Building the Kantorovich potential of four electrons on 8 sites of a simple cubic lattice

A finite lattice model has four electrons, at most one per site. The sites are A (0,0,0), B (0,1,0), C (0,0,1), D (1,0,1), E (0,1,1), F (1,1,1), G (0,1,2), H (1,1,2). The softened Coulomb pair energy 120/√(r² + 1) is rounded to w = 85, 69, 60, 54, 49, 45 at squared distances r² = 1, 2, 3, 4, 5, 6. The mean occupations are ρ = A 0.4, B 0.25, C 0.95, D 0.95, E 0.4, F 0.5, G 0.25, H 0.3. A plan is a mixture of configurations (lists of occupied sites) with these means, and V is the least mean repulsion of any plan. No quantum state with these occupations has less.

The pair energies are
   B  C  D  E  F  G  H
A 85 85 69 69 60 49 45
B    69 60 85 69 54 49
C       85 85 69 69 60
D          69 85 60 69
E             85 85 69
F                69 85
G                   85

Given any potential u on the sites, call a configuration's repulsion minus its sum of u its net energy. If c is the lowest of the 70 net energies, averaging gives V ≥ c + Σ u_i ρ_i. Start from the Hartree potential Σ_{j≠i} w_ij ρ_j, rounded: u = A 251, B 253, C 236, D 229, E 280, F 264, G 250, H 244. The lowest is ABFG, with c = 386 − 251 − 253 − 264 − 250 = −632, so V ≥ −632 + 985.1 = 353.1.

If every lowest configuration has at most k electrons in a set S, but ρ(S) > k, raising u on S by δ gains δ(ρ(S) − k), until a fuller configuration ties. Each step scans many sets for an S with a large gain. It lists the configurations that are lowest, then one that ties with them soonest and its present net energy. A site written twice counts double, and is raised by 2δ.
1. S = CDF has ρ = 2.4 but gets 1 from ABFG. BCFG has 2 there, at 399 − 253 − 236 − 264 − 250 = −604, so δ = 28. Now u = (251, 253, 264, 257, 280, 292, 250, 244), c = −660, V ≥ 392.3.
2. S = CD has ρ = 1.9 but gets at most 1 from ABFG, BCFG. BCDF has 2 there, at 437 − 253 − 264 − 257 − 292 = −629, so δ = 31. Now u = (251, 253, 295, 288, 280, 292, 250, 244), c = −691, V ≥ 420.2.
3. S = ACDE has ρ = 2.7 but gets at most 2 from BCDF, BCFG. CDEF has 3 there, at 478 − 295 − 288 − 280 − 292 = −677, so δ = 14. Now u = (265, 253, 309, 302, 294, 292, 250, 244), c = −719, V ≥ 430.
4. S = ACH has ρ = 1.65 but gets 1 from BCDF, CDEF. BCDH has 2 there, at 392 − 253 − 309 − 302 − 244 = −716, so δ = 3. Now u = (268, 253, 312, 302, 294, 292, 250, 247), c = −722, V ≥ 431.95.
5. S = ADG has ρ = 1.6 but gets 1 from BCDF, BCDH, CDEF. ACDF has 2 there, at 453 − 268 − 312 − 302 − 292 = −721, so δ = 1. Now u = (269, 253, 312, 303, 294, 292, 251, 247), c = −723, V ≥ 432.55.
6. S = ABCDEG has ρ = 3.2 but gets 3 from ACDF, ACFG, ADEH, ADFG, BCDF, BCDH, CDEF. BCDG has 4 there, at 397 − 253 − 312 − 303 − 251 = −722, so δ = 1. Now u = (270, 254, 313, 304, 295, 292, 252, 247), c = −726, V ≥ 432.75.
7. S = ACCDEGH has ρ = 4.2 but gets at most 4 from ACDF, ACFG, ADEH, ADFG, BCDF, BCDG, BCDH, CDEF. ACDG has 5 there, at 417 − 270 − 313 − 304 − 252 = −722, so δ = 4. Now u = (274, 254, 321, 308, 299, 292, 256, 251), c = −742, V ≥ 433.55.

The lowest configurations can now be mixed into ρ, and such a plan attains the bound:
probability | configuration | repulsion | sum of u
0.3 | ACDF | 85 + 69 + 60 + 85 + 69 + 85 = 453 | 1195
0.2 | BCDG | 69 + 60 + 54 + 85 + 69 + 60 = 397 | 1139
0.2 | CDEH | 85 + 85 + 60 + 69 + 69 + 69 = 437 | 1179
0.15 | CDEF | 85 + 85 + 69 + 69 + 85 + 85 = 478 | 1220
0.05 | ACFG | 85 + 60 + 49 + 69 + 69 + 69 = 401 | 1143
0.05 | ADEH | 69 + 69 + 45 + 69 + 69 + 69 = 390 | 1132
0.05 | BCDH | 69 + 60 + 49 + 85 + 60 + 69 = 392 | 1134
Hence V = 0.3·453 + 0.2·397 + 0.2·437 + 0.15·478 + 0.05·401 + 0.05·390 + 0.05·392 = 433.55, which is 58.94 below the mean field, Σ_{i<j} w_ij ρ_i ρ_j ≈ 492.49. Relative to that 58.94, the gap was 136% initially, 23% after step 2, 2.7% after step 4 and 1.4% after step 6.

An error in the potential leaves the bound valid, at this price:
change | a lowest configuration | change in c | change in Σ u_i ρ_i | loss
u_C + 5 | ACDF | −5 | 4.75 | 0.25
u_C − 5 | ADEH | 0 | −4.75 | 4.75
u_F + 5 | ACDF | −5 | 2.5 | 2.5
u_F − 5 | ACDG | 0 | −2.5 | 2.5
u_E + 5 | ADEH | −5 | 2 | 3
u_E − 5 | ACDF | 0 | −2 | 2
u_B + 5 | BCDG | −5 | 1.25 | 3.75
u_B − 5 | ACDF | 0 | −1.25 | 1.25